Temple's bound with a proved gap for a 12-site piece of the triangular lattice in the Hubbard model

The sites, with one orbital each, lie on a triangular grid:

             1
   2   3   4   5
 6   7       8   9
      10  11
    12

The 17 nearest-neighbour bonds are 2–3–4–5, 6–7, 8–9, 10–11, 1–4, 1–5, 2–6, 2–7, 3–7, 4–8, 5–8, 5–9, 7–10, 8–11 and 10–12. The Hamiltonian is H = −t Σ hᵢⱼ + U Σ nᵢ↑nᵢ↓, where hᵢⱼ = Σσ (c†ᵢσ cⱼσ + h.c.) hops along a bond. Here t = 1 and U = 3, so energies are in units of t.

With six electrons and total spin 0, this finite lattice model has 15,730 multiplets, with energies E₀ ≤ E₁ ≤ …. We bound E₀ from both sides, using only products of the Hamiltonian with vectors.

Bounds are rounded outwards: lower ones (including Temple's ρ) down, and upper ones (the mean energies) up. Differences and percentages come from the printed numbers.

Temple's inequality says that a state with mean energy m and variance σ² gives E₀ ≥ m − σ²/(ρ − m), provided that m < ρ ≤ E₁. It follows from ⟨(H − E₀)(H − ρ)⟩ ≥ 0. A Ritz value for E₁ is an upper bound, so it can't serve as ρ. But the repulsion is positive, so no level Eⱼ falls as U grows, and at U = 0 all are known. The one-electron levels are −3.19063, −2.63491, −1.55061, −0.75374, −0.29592, 0, 0.52926, 0.88919, 1.39543, 1.59033, 1.70808 and 2.31352. Listing their occupations from the lowest up, the free singlets begin:

level | occupations | energy
E₀ | 222 | −14.75230
E₁ | 2211 | −13.95543
E₂ | 22101 | −13.49761
E₃ | 221001 | −13.20169
E₄ | 2202 | −13.15856
E₅ | 2121 | −12.87113
E₆ | 22011 | −12.70074
E₇ | 2210001 | −12.67243
E₈ | 21201 | −12.41331
E₉ | 220101 | −12.40482
E₁₀ | 1221 | −12.31541
E₁₁ | 22100001 | −12.31250
E₁₂ | 22002 | −12.24292
E₁₃ | 212001 | −12.11739
E₁₄ | 2112 | −12.07426
E₁₅ | 220011 | −11.94700

The free E₁ gives ρ = −13.956, but at U = 3 the best trial state has m = −12.944069, which is above it. So start from E₁₅ ≥ −11.948 and raise U in steps, with the start and the steps planned from the numerical low spectrum up to the final U. Eⱼ ≥ x means that at most j levels lie below x, so finding i of them in a window under x leaves at most j − i below the window, there and at all larger U. Residuals verify each value to 10⁻⁴ (0.7 s in all, without the planning).

U | known | eigenvalues found below that | conclusion
0.15 | E₁₅ ≥ −11.948 | −11.9612, −11.9998, −12.1189, −12.1872, −12.1887, −12.2725, −12.28893 | E₈ ≥ −12.290
0.4 | E₈ ≥ −12.290 | −12.3309, −12.3915, −12.5606 | E₅ ≥ −12.561
0.7 | E₅ ≥ −12.561 | −12.5981, −12.6941 | E₃ ≥ −12.695
1.05 | E₃ ≥ −12.695 | −12.7265 | E₂ ≥ −12.727
1.95 | E₂ ≥ −12.727 | −12.7338 | E₁ ≥ −12.734

So ρ = −12.734 is valid at U = 3, whereas such a chain from E₁₃ or E₁₄ is estimated to end near −12.78 or −12.81. The trial states are Lanczos vectors grown from the free ground singlet, which has Σ⟨nᵢ↑nᵢ↓⟩ = 0.0197 + 0.0852 + 0.0555 + 0.0706 + 0.0845 + 0.0283 + 0.1083 + 0.0758 + 0.0145 + 0.1870 + 0.0847 + 0.0253 = 0.8394, and so m ≈ −14.75230 + 3×0.8394. The tridiagonal matrix begins with −12.23, −4.37, −0.73, −0.10, 3.92 on its diagonal and 2.23, 3.47, 6.28, 6.58 beside it. Lehmann's bound is Temple's for the vector of the same Krylov space that makes it highest. Widths are shares of the 0.711 that m gains in all.

Lanczos steps | m ≥ E₀ | σ² | ρ − m | Temple | width | Lehmann | width
0 | −12.233 | 4.98 | −0.501 | no bound | – | no bound | –
1 | −12.823 | 0.786 | 0.089 | −21.7 | 1249% | −21.1 | 1164%
2 | −12.8953 | 0.257 | 0.1613 | −14.49 | 224% | −14.10 | 169%
3 | −12.923 | 0.129 | 0.189 | −13.61 | 97% | −13.34 | 59%
4 | −12.933 | 0.0557 | 0.199 | −13.22 | 40% | −13.10 | 23%
6 | −12.941 | 0.0103 | 0.207 | −12.991 | 7.0% | −12.970 | 4.1%
8 | −12.9432 | 0.00275 | 0.2092 | −12.957 | 1.9% | −12.9498 | 0.93%
10 | −12.94373 | 0.00111 | 0.20973 | −12.9491 | 0.76% | −12.9458 | 0.29%
12 | −12.94394 | 0.000447 | 0.20994 | −12.9461 | 0.30% | −12.94469 | 0.11%
15 | −12.94405 | 0.000093 | 0.21005 | −12.94450 | 0.063% | −12.94422 | 0.024%
20 | −12.944069 | 0.0000018 | 0.210069 | −12.944078 | 0.0013% | −12.944074 | 0.00070%

Taking E₀ ≈ −12.944069, after four steps the upper bound is off by 0.011 and Temple's by 0.28. The inequality allows the admixed states to sit at ρ, 0.210 above E₀, while their typical excitation energy σ²/(m − E₀) is 0.0557/0.011 ≈ 5.1. The numerical E₁ ≈ −12.280 in place of ρ would narrow Temple's last bracket by a factor of 3.16. Temple's last bound is −12.944078, and Lehmann's best gives −12.944074 ≤ E₀ ≤ −12.944069. This singlet is nondegenerate, with the next at least 0.210069 higher.